BH₃⁷⁺ as a T: a two-sided bound from Temple's inequality, with the next level bounded by Sturmians

An electron moves around these fixed nuclei, with positions (x, y, z) in bohr:
  1: charge 5 at (−0.005, 0, 0)
  2: charge 1 at (0.595, 0, 0)
  3: charge 1 at (−0.005, 0.6, 0)
  4: charge 1 at (−0.005, −0.6, 0)
E is the ground-state energy. In atomic units, without the constant repulsion between the nuclei, H = −∇²/2 + V, where V is the sum over the nuclei of −(charge)/(distance from the nucleus). Write Δ for ∇².
A variational calculation with many Gaussians gives E ≈ −17.490 (computed). It guides the search, but the proof does not rely on it. The task is to bound E from both sides, without a basis set. Proved bounds are rounded outwards at each step, and the window comes from the printed bounds.

Let E₁ be the next level among states that are even in y and z, as the lowest one is. On these states (H − E)(H − E₁) ≥ 0, as no level lies between. For a trial state with mean ⟨H⟩ < E₁ and variance σ² = ⟨H²⟩ − ⟨H⟩², that gives
  ⟨H⟩ − σ²/(E₁ − ⟨H⟩) ≤ E ≤ ⟨H⟩ (Temple's inequality).
E₁ may be replaced by a proved lower bound that is still above ⟨H⟩, but not by a variational estimate, which is too high. So first bound E₁ from below.

Let T = (k² − ∇²)/2. By the Birman–Schwinger principle, H has as many levels below −k²/2 as −kT⁻¹V has eigenvalues above k. For one nucleus of charge Z, that operator's eigenvalues are Z/n, and its eigenfunctions are the Sturmians of shell n, which are hydrogen-like orbitals that all have the exponent k. Keep the shells n ≤ N on each nucleus, and raise its other eigenvalues to Z/(N + 1). In the inner product ⟨f|T|g⟩, that gives
  −kT⁻¹V ≤ C + F,
where the number C is the sum of Z/(N + 1) over the nuclei, and F is the sum of Z(1/n − 1/(N + 1)) times the projection on each shell that is kept. F has finite rank, so its eigenvalues are those of a small matrix of the Sturmians' overlaps. These are polynomials times exponentials, such as (1 + kR) exp(−kR) for two 1s Sturmians a distance R apart. If C plus F's second largest eigenvalue on these states is at most k, then E₁ ≥ −k²/2. Each step tries one more shell on each group of nuclei, up to N = 3, and keeps the best if it gains enough. Here are the smallest such k, rounded up, as shells are added, where N is listed for the groups of nuclei {1}, {2} and {3, 4}:
  N | size of the matrix | C | k | F's two largest eigenvalues | −k²/2, rounded down
  1, 1, 1 | 3 | 4.000 | 4.48 | 2.616, 0.473 | −10.1
  2, 1, 1 | 5 | 3.167 | 4.28 | 3.467, 1.111 | −9.2
  1, 2, 1 | 5 | 3.833 | 4.46 | 2.690, 0.619 | −10.0
  1, 1, 2 | 6 | 3.667 | 4.25 | 2.794, 0.575 | −9.1 (kept)
  2, 1, 2 | 8 | 2.833 | 4.03 | 3.667, 1.196 | −8.2 (kept)
  1, 2, 2 | 8 | 3.500 | 4.14 | 2.902, 0.632 | −8.6
  1, 1, 3 | 12 | 3.500 | 4.15 | 2.938, 0.644 | −8.7
One more step, not shown, raises the bound by less than 5% of its distance from the computed E, so it is not kept. At k = 4.03, the condition was verified in interval arithmetic, which proves E₁ ≥ −8.2.

Terms that are alike share a coefficient, and are written as sums:
  Σ is over all the nuclei
  Σ_A is over nucleus 1
  Σ_C is over nuclei 3 and 4
  Σ_K is over the pair (1, 2), 0.60 apart
  Σ_L is over the pairs (1, 3) and (1, 4), 0.60 apart
  Σ_M is over the pairs (2, 3) and (2, 4), 0.85 apart
Inside a sum, a is the electron's distance from the first nucleus and b from the second. So |∇a| = 1 and Δa = 2/a, and c = ∇a·∇b is the cosine of the angle between the directions to the two nuclei. Also r² = x² + y² + z².

Now take ψ = P, with P a combination of Slater-like functions, so that Hψ = VP − ΔP/2. The variance is the mean square of Hψ/ψ − ⟨H⟩, the deviation of the local energy. The tables of regions show where that is large, but do not steer the search. Each round scans a fixed list of functions, with exponents and constants sized from the variational calculation, skipping any that are nearly combinations of those in use. Of the candidates that do not raise ⟨H⟩ too far, it keeps the one that gives the least σ². The others shown are sampled afterwards, favouring a low σ² or ⟨H⟩ but leaving out near-ties with the one kept. These rounds are only computed, and the last state is then treated rigorously.

Using the computed E, draw an exponent at random near 0.9√(−2E), and round it. Start with equal orbitals on all the nuclei, P = Σ(exp(−5.3a)).
Then ⟨H⟩ ≈ −10.60 and σ² ≈ 300. Temple's correction is about 300/2.4 ≈ 130.

Round 1. The variance comes from these regions:
  region | probability | share of σ² | mean deviation there
  within 0.2 of nucleus 1 | 9% | 5% | −13
  within 0.2 of nucleus 2 | 7% | 28% | 20
  within 0.2 of nucleus 3 or 4 | 14% | 57% | 21
  in between | 62% | 9% | −5
  over 0.5 from every nucleus | 8% | 1% | −5
Some of the candidates have these Laplacians:
  f = Σ_K(exp(−5.3a)/(1 + b)), Δf = Σ_K((−10.6/(a(1 + b)) + 28.09/(1 + b) − 2/(b(1 + b)²) + 10.6c/(1 + b)² + 2/(1 + b)³) exp(−5.3a)).
  f = Σ_A(exp(−5.3a)), Δf = Σ_A((28.09 − 10.6/a) exp(−5.3a)).
  f = Σ_M((a + b) exp(−2.65a − 2.65b)), Δf = Σ_M((2/a − 5.3(a + b)/a + 2/b − 5.3(a + b)/b − 10.6(1 + c) + 14.045(1 + c)(a + b)) exp(−2.65a − 2.65b)).
  f = Σ_M((a + b)² exp(−2.65a − 2.65b)), Δf = Σ_M((4(a + b)/a − 5.3(a + b)²/a + 4(a + b)/b − 5.3(a + b)²/b + 4(1 + c) − 21.2(1 + c)(a + b) + 14.045(1 + c)(a + b)²) exp(−2.65a − 2.65b)).
  f = Σ_L(exp(−4.24a − 1.06b)), Δf = Σ_L((−8.48/a − 2.12/b + 1.1236(17 + 8c)) exp(−4.24a − 1.06b)).
With the coefficients that minimize σ² for each of the 90 candidates, the results include:
  function | its coefficient | ⟨H⟩ | σ²
  Σ_K(exp(−5.3a)/(1 + b)) | 89 | −17.34 | 5.84
  Σ_A(exp(−5.3a)) | 56 | −17.45 | 2.53
  Σ_M((a + b) exp(−2.65a − 2.65b)) | −88 | −11.38 | 44.7
  Σ_M((a + b)² exp(−2.65a − 2.65b)) | 40 | −11.11 | 37.9
  Σ_L(exp(−4.24a − 1.06b)) | 84 | −17.29 | 10.3
Keep Σ_A(exp(−5.3a)). Rounded, P = Σ(exp(−5.3a)) + 60 Σ_A(exp(−5.3a)).
Then ⟨H⟩ ≈ −17.45 and σ² ≈ 2.5. Temple's correction is about 2.5/9.3 ≈ 0.27.

Round 2. The variance comes from these regions:
  region | probability | share of σ² | mean deviation there
  within 0.2 of nucleus 1 | 35% | 76% | 1.0
  within 0.2 of nucleus 2 | under 0.5% | 1% | −1.5
  within 0.2 of nucleus 3 or 4 | 1% | 3% | −1.1
  in between | 58% | 19% | −0.6
  over 0.5 from every nucleus | 6% | 1% | 0.3
Some of the candidates have these Laplacians:
  f = Σ_L((b² − a²) exp(−15b)), Δf = Σ_L((30a²/b − 90b − 225a² + 60ac + 225b²) exp(−15b)).
  f = Σ_K(exp(−4.24a − 1.06b)), Δf = Σ_K((−8.48/a − 2.12/b + 1.1236(17 + 8c)) exp(−4.24a − 1.06b)).
  f = Σ_L(ab exp(−5a − 5b)), Δf = Σ_L((2a/b + 2b/a − 10a(2 + c) − 10b(2 + c) + 2c + 50ab(1 + c)) exp(−5a − 5b)).
  f = Σ_K((a − b) exp(−5.3a)), Δf = Σ_K((2/a − 10.6(a − b)/a − 2/b + 10.6(c − 1) + 28.09(a − b)) exp(−5.3a)).
  f = Σ_C(a² exp(−10a)), Δf = Σ_C((6 − 60a + 100a²) exp(−10a)).
  f = r² exp(−5.3√(0.05 + r²)), Δf = (6 + 28.09r⁴/(0.05 + r²) + 5.3r⁴/((0.05 + r²)√(0.05 + r²)) − 37.1r²/√(0.05 + r²)) exp(−5.3√(0.05 + r²)).
With the coefficients that minimize σ² for each of the 89 candidates, the results include:
  function | its coefficient | ⟨H⟩ | σ²
  Σ_L((b² − a²) exp(−15b)) | 0.66 | −17.453 | 2.45
  Σ_K(exp(−4.24a − 1.06b)) | 32 | −17.475 | 0.457
  Σ_L(ab exp(−5a − 5b)) | 170 | −17.472 | 0.579
  Σ_K((a − b) exp(−5.3a)) | 18 | −17.480 | 0.426
  Σ_L(exp(−4.24a − 1.06b)) | 23 | −17.471 | 0.311
  Σ_C(a² exp(−10a)) | 33 | −17.454 | 2.37
  r² exp(−5.3√(0.05 + r²)) | 23 | −17.449 | 2.29
Keep Σ_L(exp(−4.24a − 1.06b)). Rounded, P = Σ(exp(−5.3a)) + 70 Σ_A(exp(−5.3a)) + 23 Σ_L(exp(−4.24a − 1.06b)).
Then ⟨H⟩ ≈ −17.471 and σ² ≈ 0.32. Temple's correction is about 0.32/9.3 ≈ 0.034.

Round 3. The variance comes from these regions:
  region | probability | share of σ² | mean deviation there
  within 0.2 of nucleus 1 | 33% | 9% | 0.03
  within 0.2 of nucleus 2 | under 0.5% | 14% | −2.9
  within 0.2 of nucleus 3 or 4 | 1% | 2% | −0.1
  in between | 60% | 63% | −0.1
  over 0.5 from every nucleus | 6% | 12% | 0.7
Some of the candidates have these Laplacians:
  f = Σ_K(exp(−2.65a − 2.65b)), Δf = Σ_K((−5.3/a − 5.3/b + 14.045(1 + c)) exp(−2.65a − 2.65b)).
  f = Σ_A(exp(−15a)), Δf = Σ_A((225 − 30/a) exp(−15a)).
  f = Σ_L((a − b) exp(−5.3a)), Δf = Σ_L((2/a − 10.6(a − b)/a − 2/b + 10.6(c − 1) + 28.09(a − b)) exp(−5.3a)).
  f = Σ_K(b exp(−5.3a)), Δf = Σ_K((2/b − 10.6b/a + 28.09b − 10.6c) exp(−5.3a)).
  f = Σ_M((a² − b²) exp(−15a)), Δf = Σ_M((−90a + 30b²/a + 225a² − 225b² + 60bc) exp(−15a)).
With the coefficients that minimize σ² for each of the 88 candidates, the results include:
  function | its coefficient | ⟨H⟩ | σ²
  Σ_K(exp(−2.65a − 2.65b)) | 13 | −17.4831 | 0.129
  Σ_A(exp(−15a)) | −0.35 | −17.4712 | 0.306
  Σ_L((a − b) exp(−5.3a)) | 4.9 | −17.4717 | 0.301
  Σ_K(b exp(−5.3a)) | −15 | −17.4862 | 0.111
  Σ_K(exp(−4.24a − 1.06b)) | 19 | −17.4858 | 0.0861
  Σ_M((a² − b²) exp(−15a)) | no gain (meaning under about 1%)
Keep Σ_K(exp(−4.24a − 1.06b)). Rounded, P = Σ(exp(−5.3a)) + 65 Σ_A(exp(−5.3a)) + 15 Σ_L(exp(−4.24a − 1.06b)) + 20 Σ_K(exp(−4.24a − 1.06b)).
Then ⟨H⟩ ≈ −17.4858 and σ² ≈ 0.087. Temple's correction is about 0.087/9.3 ≈ 0.0094.
One more round finds a smaller σ², but it is below the search's preset floor on σ², so that state is not kept, and the search stops.

For the last state kept, integration with interval arithmetic on boxes, with separate bounds at the nuclei and far away, gives −17.48658 ≤ ⟨H⟩ ≤ −17.48504 and σ² ≤ 0.0878. Temple's correction is at most 0.0878/9.28 ≤ 0.00947, which proves −17.49605 ≤ E ≤ −17.48504, a window of 0.011.